How low can the lattice energy of rigid-ion GdYO₃ be, over all crystal structures?

Ions are modelled as classical hard spheres with central point charges: Gd³⁺ of radius 1 Å, Y³⁺ of radius 0.9 Å and O²⁻ of radius 1.4 Å. Two ions that don't overlap have the energy Z_i Z_j/r, with r in Å, so the unit is e²/(4πε₀ Å), about 14.4 eV. The radii only define a model, which needn't reproduce a real compound. Bound E₀, the infimum of the Ewald energy per formula unit over all periodic arrangements with the composition GdYO₃, at any density and with any cell.

Bounds are rounded outwards (lower ones down, upper ones up), and the separate crystals' energies up. Gaps come from the printed bounds, as does the final percentage saved, which is rounded up.

Onsager spreads each charge over its ion's surface. By Newton's theorem no pair energy changes, and the total with the self-energies Z²/(2R) is a nonnegative field energy. So E₀ ≥ −(9/1 + 9/0.9 + 12/1.4)/2 ≈ −(9 + 10 + 8.5714)/2 ≥ −13.79. Shells of like sign may overlap, since that only lowers their repulsion. So the cations' shells can grow by δ if the anions' shrink by δ. The best δ solves 9/(1 + δ)² + 9/(0.9 + δ)² = 12/(1.4 − δ)², and δ = 0.34 gives E₀ ≥ −(9/1.34 + 9/1.24 + 12/1.06)/2 ≈ −(6.7164 + 7.2581 + 11.3208)/2 ≥ −12.65.

The contact distances are Gd–Gd 2, Gd–Y 1.9, Gd–O 2.4, Y–Y 1.8, Y–O 2.3, O–O 2.8, and the radius ratios are 0.71 and 0.64. Each structure type (or its antitype) below has its free parameters tuned within a range and is shrunk until ions touch. Only the nearest shells are listed.
type | O around Gd | O around Y | touching, to 0.5% | volume (Å³) | E, at most
ilmenite (c/a = 2.65) | 6 at 2.40, 3 at 3.87 | 6 at 2.30, 3 at 4.00 | Gd–O, Y–O | 79.8 | −10.643
tilted perovskite (c/a = 2.3) | 3 at 2.40, 6 at 3.11 | 6 at 2.30, 6 at 4.34 | Gd–O, Y–O | 82.4 | −10.309
cubic perovskite | 12 at 3.25, 24 at 5.63 | 6 at 2.30, 24 at 5.14 | Y–O | 97.3 | −9.685
BaNiO₃ (c/a = 1) | 6 at 2.95, 6 at 3.37 | 6 at 2.30, 12 at 4.69 | Y–O | 88.7 | −9.486
The first is R-3 (hexagonal axes) with a = 5.929 and c/a = 2.652, Gd at (0, 0, 0.357), Y at (0, 0, 0.148), O at (0.291, 0.014, 0.248). Separate crystals, (1/2) Gd₂O₃ (corundum type, −10.427 each) + (1/2) Y₂O₃ (corundum type, −10.881 each), give −10.654, which is lower.
The ilmenite type lies 2.007 above the better smearing bound. No shells overlap in it, so all of that is field energy.

More generally, replace each pair energy by a smooth h_ij(r) that is no larger beyond contact. If the matrix of Fourier transforms ĥ_ij(k) is positive semidefinite, the sum of h over all pairs and self-pairs is a sum of squares over k, so E₀ ≥ −[h_GdGd(0) + h_YY(0) + 3h_OO(0)]/2. A semidefinite program takes h_ij as a Gaussian-smoothed pair energy plus a polynomial in r² times a Gaussian, and interval arithmetic verifies it. Its dual is the relaxed optimum, a set of neighbour shells (uncertified, and counted only above 0.02 neighbours) that no crystal need have. Gaps are relative to the best lattice energy found.
method | O touching Gd | O touching Y | h_GdGd(0), h_YY(0), h_OO(0) | lower bound | gap | seconds (per Gaussian width)
ionic radii | – | – | 9.000, 10.000, 2.857 | −13.79 | 29% | –
shifted radii | – | – | 6.716, 7.258, 3.774 | −12.65 | 19% | –
degree 3 | 9.43 | 10.7 | 6.203, 6.712, 3.366 | −11.507 | 8.0% | 1.1
degree 7 | 8.76 | 9.42 | 5.903, 6.357, 3.454 | −11.311 | 6.2% | 1.8
degree 15 | 8.74 | 9.25 | 5.769, 6.197, 3.539 | −11.292 | 6.0% | 2.9
degree 23 | 8.74 | 9.25 | 5.7704, 6.1981, 3.5374 | −11.291 | 6.0% | 7.7
So −11.291 ≤ E₀ ≤ −10.654.

nearest shells | relaxed optimum | ilmenite type
Gd around Gd | 3.8 at 3.45, 5.3 at 4.90 | 3 at 3.50, 1 at 4.50
Y around Gd | 7.15 at 3.34, 4.18 at 4.78 | 1 at 3.29, 3 at 3.94
O around Gd | 8.74 at 2.40, 21 at 4.49 | 6 at 2.40, 3 at 3.87
Y around Y | 4.86 at 3.22, 6.11 at 4.67 | 3 at 3.47, 1 at 4.65
O around Y | 9.25 at 2.30, 22.2 at 4.37 | 6 at 2.30, 3 at 4.00
O around O | 9.73 at 2.80, 19 at 4.32 | 2 at 2.92, 1 at 3.03
Without the hard cores between like charges, the gap grows by less than a hundredth of itself.

So forming GdYO₃ from the separate crystals above can save at most 6.0% of their lattice energy.